Stability against breakup of charges (+2, −1, −2, +2) of masses (2, 1.5, 1.5, 1)

Four point charges move in continuous three-dimensional space, with H = Σ pᵢ²/2mᵢ + Σᵢ<ⱼ qᵢqⱼ/rᵢⱼ and ħ = 1. Particles 1 to 4 have charges +2, −1, −2, +2 and masses 2, 1.5, 1.5, 1. E is the bottom of the spectrum, at zero total momentum. Labels such as 12 name groups of particles. Is there a bound state, and by how much?

All bounds are rounded outwards (lower ones down, upper ones up), with T and the required −V rounded up. Percentages come from the printed numbers and, except the first trial function's, are rounded down.

By the HVZ theorem the continuum starts at the lowest breakup into two fragments. A trial energy proves binding only against lower bounds on those. A fragment with no attraction counts as 0, and a pair with attraction −g/r and ν = 1/mᵢ + 1/mⱼ has −g²/(2ν). Triples are bounded below by a verified local energy (Barta) or by their pairs. Upper bounds come from Gaussians or from their own breakups. Rounded outwards:
12: g = 2, ν = 7/6, energy [−1.7143, −1.7142]
13: g = 4, ν = 7/6, energy [−6.8572, −6.8571]
24: g = 2, ν = 5/3, energy −1.2
34: g = 4, ν = 5/3, energy −4.8
123: [−6.8681, −6.8571], not shown to be below its pair 13
124: [−1.7179, −1.7142], not shown to be below its pair 12
134: [−6.8693, −6.8571], not shown to be below its pair 13
234: [−4.8082, −4.8000], not shown to be below its pair 34

The breakups are:
fragments | their charges | energy
13 + 24 | 0, +1 | [−8.0572, −8.0571]
134 + 2 | +2, −1 | [−6.8693, −6.8571]
123 + 4 | −1, +2 | [−6.8681, −6.8571]
12 + 34 | +1, 0 | [−6.5143, −6.5142]
234 + 1 | −1, +2 | [−4.8082, −4.8000]
124 + 3 | +3, −2 | [−1.7179, −1.7142]
14 + 23 | +4, −3 | 0
The lowest is 13 + 24.

A first trial function is exp(−Σ aᵢⱼrᵢⱼ²), with a₁₂ = 0.0058, a₁₃ = 3.3, a₂₄ = 0.40, a₃₄ = 0.011 and the rest zero. Its kinetic energy is (3/2)Σaν ≈ (3/2)(0.0058 × 7/6 + 3.3 × 7/6 + 0.40 × 5/3 + 0.011 × 5/3) ≈ 6.81. Each ⟨1/r⟩ is √(8/(πΩ)), where Ω is the pair's resistance in a network of conductances aᵢⱼ: Ω₁₂ = 60.71, Ω₁₃ = 0.3027, Ω₁₄ = 59.95, Ω₂₃ = 60.62, Ω₂₄ = 2.477, Ω₃₄ = 59.85. The potential energy is −2 × 0.2048 − 4 × 2.900 + 4 × 0.2061 + 2 × 0.2050 − 2 × 1.014 − 4 × 0.2063 ≈ −13.63. The total, about −6.82, is 15% short of −8.0572.

Sums of such Gaussians, with every aᵢⱼ locally optimized as a random search adds terms, under a growing cap on their widths, give in ball arithmetic the upper bounds U. Margins are relative, and rounded down.
Gaussians | U | margin below −8.0572 | seconds
1 | −6.83 | −15.3% | 0.1
3 | −7.80 | −3.20% | 0.2
8 | −8.03 | −0.338% | 0.5
20 | −8.0552 | −0.0249% | 1.0
60 | −8.0566 | −0.00745% | 2.1
200 | −8.0600 | 0.0347% | 9.1

U first passes −8.0572 with 200 Gaussians. The system is bound, by at least 0.00280. A separate splitting of H into triples gives E ≥ −8.551, so the binding energy is at most 0.494.

In the last trial state (⟨1/r⟩ is rounded so as to raise the energy, and ⟨r⟩ is uncertified):
pairs | qᵢqⱼ | ⟨1/r⟩ | ⟨r⟩ | ⟨r⟩ of the pair alone
12 | −2 | 0.38274 | 5.83 | 0.875
13 | −4 | 3.3758 | 0.449 | 0.438
14 | +4 | 0.36170 | 5.86 | –
23 | +2 | 0.36566 | 5.83 | –
24 | −2 | 1.1950 | 1.25 | 1.25
34 | −4 | 0.40976 | 5.84 | 0.625
Its potential energy is thus V ≤ −16.119, and its kinetic energy is found to be T ≤ 5.7673/m₁ + 0.75730/m₂ + 5.8202/m₃ + 0.79142/m₄. For other masses the same state, best dilated, gives E ≤ −V²/(4T). That proves binding if it's below each breakup whose fragments don't have opposite charges, since a 1/r tail binds any that do. For example:
change | T | E ≤ | those breakups ≥ | verdict
m₁ × 0.8 | 8.7810 | −7.397 | −7.394 (13 + 24) | bound
m₁ × 1.25 | 7.4834 | −8.679 | −8.700 (13 + 24) | undecided
m₂ × 0.8 | 8.1863 | −7.934 | −7.949 (13 + 24) | undecided
m₂ × 1.25 | 7.9591 | −8.161 | −8.162 (13 + 24) | undecided
m₃ × 0.8 | 9.0302 | −7.193 | −7.200 (13 + 24) | undecided
m₃ × 1.25 | 7.2841 | −8.917 | −8.942 (13 + 24) | undecided
m₄ × 0.8 | 8.2580 | −7.865 | −7.901 (13 + 24) | undecided
m₄ × 1.25 | 7.9018 | −8.220 | −8.221 (13 + 24) | undecided
At the original masses it's enough that −V ≥ 16.118 > √(4 × 8.0601 × 8.0572). The repulsions add up to at most 2.179 and can only raise thresholds, so they could all be 0.045% stronger.